Local energies for the quantum Fredrickson–Andersen model on a pentagon

The bonds ⟨ij⟩ are 1–2, 1–5, 2–3, 3–4, 4–5. Each site is 0 or 1 (excited, at energy δ), and at least one is excited. A site flips with amplitude −g times its number of excited neighbours. Enclose the lowest eigenvalue E₀ for
  (a) g = 3; δ = 4
  (b) g = 2; δ = 1

Bounds are rounded outwards (lower ones down, upper ones up). Percentages come from the rounded numbers as printed.

(a) No off-diagonal element is positive, so by Perron–Frobenius some ground state is nonnegative and has every symmetry. Up to the site permutations (1 2 3 4 5) and (1 2)(3 5), the amplitudes (with their weights) are ψ₁ on 10000 (5), ψ₂ on 11000 (5), ψ₃ on 10100 (5), ψ₄ on 11100 (5), ψ₅ on 11010 (5), ψ₆ on 11110 (5), ψ₇ on 11111 (1). The weight w counts the configurations that share an amplitude. H is symmetric for the squared norm Σ wψ², and ⟨H⟩ = Σ wψ(Hψ)/Σ wψ². On the amplitudes, H acts as
  (Hψ)₁ = 4ψ₁ − 6ψ₂
  (Hψ)₂ = −6ψ₁ + 8ψ₂ − 6ψ₄
  (Hψ)₃ = 8ψ₃ − 6ψ₄ − 6ψ₅
  (Hψ)₄ = −6ψ₂ − 6ψ₃ + 12ψ₄ − 6ψ₆
  (Hψ)₅ = −6ψ₃ + 12ψ₅ − 12ψ₆
  (Hψ)₆ = −6ψ₄ − 12ψ₅ + 16ψ₆ − 6ψ₇
  (Hψ)₇ = −30ψ₆ + 20ψ₇
The row sums are −2, −4, −4, −6, −6, −8, −10, so E₀ ≥ −10 (Gershgorin).

For any positive ψ, the lowest level is a weighted average of the entry-by-entry ratios Hψ/ψ, as the overlap of ψ with that nonnegative ground state shows. So the least ratio is a lower bound (Barta), while ⟨H⟩ is an upper bound. ψ = (1, 2, 3, 3, 4, 4, 5) gives Hψ = (−8, −8, −18, −18, −18, −32, −20), with ratios −8, −4, −6, −6, −4.5, −8, −4. The least gives E₀ ≥ −8, and ⟨H⟩ = (−40 − 80 − 270 − 270 − 360 − 640 − 100)/(5 + 20 + 45 + 45 + 80 + 80 + 25) = −88/15 ≤ −5.8666.

ψ = (4, 6, 10, 10, 13, 14, 16) gives Hψ = (−20, −36, −58, −60, −72, −88, −100), with ratios of about −5, −6, −5.8, −6, −5.54, −6.29, −6.25. The least gives E₀ ≥ −44/7 ≥ −6.2858, and ⟨H⟩ = (−400 − 1080 − 2900 − 3000 − 4680 − 6160 − 1600)/(80 + 180 + 500 + 500 + 845 + 980 + 256) ≤ −5.9323.

ψ = (11, 17, 27, 28, 35, 39, 45) gives Hψ = (−58, −98, −162, −162, −210, −234, −270), with ratios of about −5.27, −5.76, −6, −5.79, −6, −6, −6. The least gives E₀ ≥ −6, and ⟨H⟩ = (−3190 − 8330 − 21870 − 22680 − 36750 − 45630 − 12150)/(605 + 1445 + 3645 + 3920 + 6125 + 7605 + 2025) ≤ −5.9361.

Hence −6 ≤ E₀ ≤ −5.9361, a gap of 0.64% of the trial energy's depth below the best unsymmetrized configuration (at 4). Numerically (uncertified) E₀ ≈ −5.9394, so the lower bound has 95% of the slack.

(b) Now
  (Hψ)₁ = ψ₁ − 4ψ₂
  (Hψ)₂ = −4ψ₁ + 2ψ₂ − 4ψ₄
  (Hψ)₃ = 2ψ₃ − 4ψ₄ − 4ψ₅
  (Hψ)₄ = −4ψ₂ − 4ψ₃ + 3ψ₄ − 4ψ₆
  (Hψ)₅ = −4ψ₃ + 3ψ₅ − 8ψ₆
  (Hψ)₆ = −4ψ₄ − 8ψ₅ + 4ψ₆ − 4ψ₇
  (Hψ)₇ = −20ψ₆ + 5ψ₇
The row sums are −3, −6, −6, −9, −9, −12, −15, so E₀ ≥ −15.

ψ = (1, 1, 2, 2, 3, 4, 5) gives Hψ = (−3, −10, −16, −22, −31, −36, −55), with ratios of about −3, −10, −8, −11, −10.33, −9, −11. The least gives E₀ ≥ −11, and ⟨H⟩ = (−15 − 50 − 160 − 220 − 465 − 720 − 275)/(5 + 5 + 20 + 20 + 45 + 80 + 25) = −9.525.

ψ = (1, 2, 4, 5, 7, 9, 12) gives Hψ = (−7, −20, −40, −45, −67, −88, −120), with ratios of about −7, −10, −10, −9, −9.57, −9.78, −10. The least gives E₀ ≥ −10, and ⟨H⟩ = (−35 − 200 − 800 − 1125 − 2345 − 3960 − 1440)/(5 + 20 + 80 + 125 + 245 + 405 + 144) = −9905/1024 ≤ −9.6728.

ψ = (5, 13, 27, 32, 47, 61, 83) gives Hψ = (−47, −122, −262, −308, −455, −592, −805), with ratios of about −9.4, −9.38, −9.70, −9.625, −9.68, −9.70, −9.70. The least gives E₀ ≥ −592/61 ≥ −9.7050, and ⟨H⟩ = (−1175 − 7930 − 35370 − 49280 − 106925 − 180560 − 66815)/(125 + 845 + 3645 + 5120 + 11045 + 18605 + 6889) ≤ −9.6826.

Hence −9.7050 ≤ E₀ ≤ −9.6826, a gap of 0.21% of the trial energy's depth below the best unsymmetrized configuration (at 1). Numerically E₀ ≈ −9.6830, so the lower bound has 98% of the slack.